Particular solutions in a convex pentagon

The vertices are A(0, 0), B(6, 0), C(6, 1), D(1, 2) and E(0, 1), anticlockwise. Enclose the lowest eigenvalues of the continuum −∇² with hard walls.

Bounds are rounded outwards (lower ones down, upper ones up), and the relative error ε is rounded up.

In polar coordinates about a corner, with θ = 0 on the next side and continuous across the polygon, write [ν] = J_ν(1.95r) sin νθ. If ν is a multiple of 180°/angle, this vanishes on both adjacent sides. The sum u of the terms below solves −∇²u = 1.95²u exactly, and is fitted to be small on the walls. Every fit starts from an accurate finite-element estimate of the level.

corner | angle | terms | r, θ at (1.6, 1) | value there
A | 90° | 0.52[2] − 0.19[4] | 1.887, 32.0° | 0.1672
B | 90° | −0.69[2] − 0.6[4] | 4.512, 77.2° | −0.1457
C | 101.31° | 0.02[1.777] + 0.98[3.553] + 1.21[5.330] | 4.400, 11.3° | −0.0310
D | 123.69° | 1.27[1.455] − 1.06[2.911] + 1.09[4.366] + 0.51[5.821] | 1.166, 76.0° | 0.7450
E | 135° | 0.99[4/3] + 0.16[8/3] + 0.34[4] − 1.29[16/3] | 1.600, 90.0° | 0.2643

side | u at its midpoint, corner by corner | proved bound on its size along the side
AB | 0.3750 + 0.2099 − 0.5793 = 0.0056 | 0.015
BC | −0.0112 − 0.0194 + 0.0301 = −0.0005 | 0.0032
CD | −0.1004 + 0.2965 − 0.1913 = 0.0048 | 0.013
DE | 0.1779 − 0.0339 − 0.1418 = 0.0022 | 0.013
EA | 0.0310 − 0.0543 + 0.0292 = 0.0059 | 0.012

On the disc of radius 0.85 about (1.6, 1), the angular mean of u is 1.000 J₀(1.95r), whose square integrates to 1.000²π×0.85²(J₀² + J₁²), with J₀ = 0.422 and J₁ = 0.575 at the rim. So ‖u‖ ≥ 1.07. Then ε = (wall maximum)√area/‖u‖ ≤ 0.015√9/1.07 ≤ 0.043, and Moler–Payne puts a level between 1.95²/(1 ± ε), in [3.64, 3.98]. It is λ₁, since finite elements prove λ₂ ≥ 5.45. Longer sums, with the wavenumber refitted, give:

terms | relative error ε | lower | upper | time
16 | 0.037 | 3.66 | 3.95 | 0.3 s
24 | 0.0011 | 3.7997 | 3.8082 | 0.3 s
32 | 0.00027 | 3.8028 | 3.8050 | 0.5 s
40 | 1.7×10⁻⁵ | 3.80385 | 3.80399 | 0.5 s
48 | 2.9×10⁻⁵ | 3.80381 | 3.80404 | 0.8 s

With one corner left out and all 32 terms placed at the others, ε is 0.027 without D (ν = 1.455), 0.018 without E (ν = 4/3), 0.0011 without B (ν = 2), 0.00021 without C (ν = 1.777) and 0.00012 without A (ν = 2).

Higher levels are enclosed in the same way, and numbered by finite-element bounds on their neighbours.

level | the one before ≤ | the next ≥ | ε, 48 terms | enclosure
2 | 3.81 | 7.22 | 1.9×10⁻⁵ | 5.51472 to 5.51494
3 | 5.52 | 9.23 | 2.1×10⁻⁵ | 7.33348 to 7.33380
4 | 7.34 | 11.4 | 0.00026 | 9.4072 to 9.4122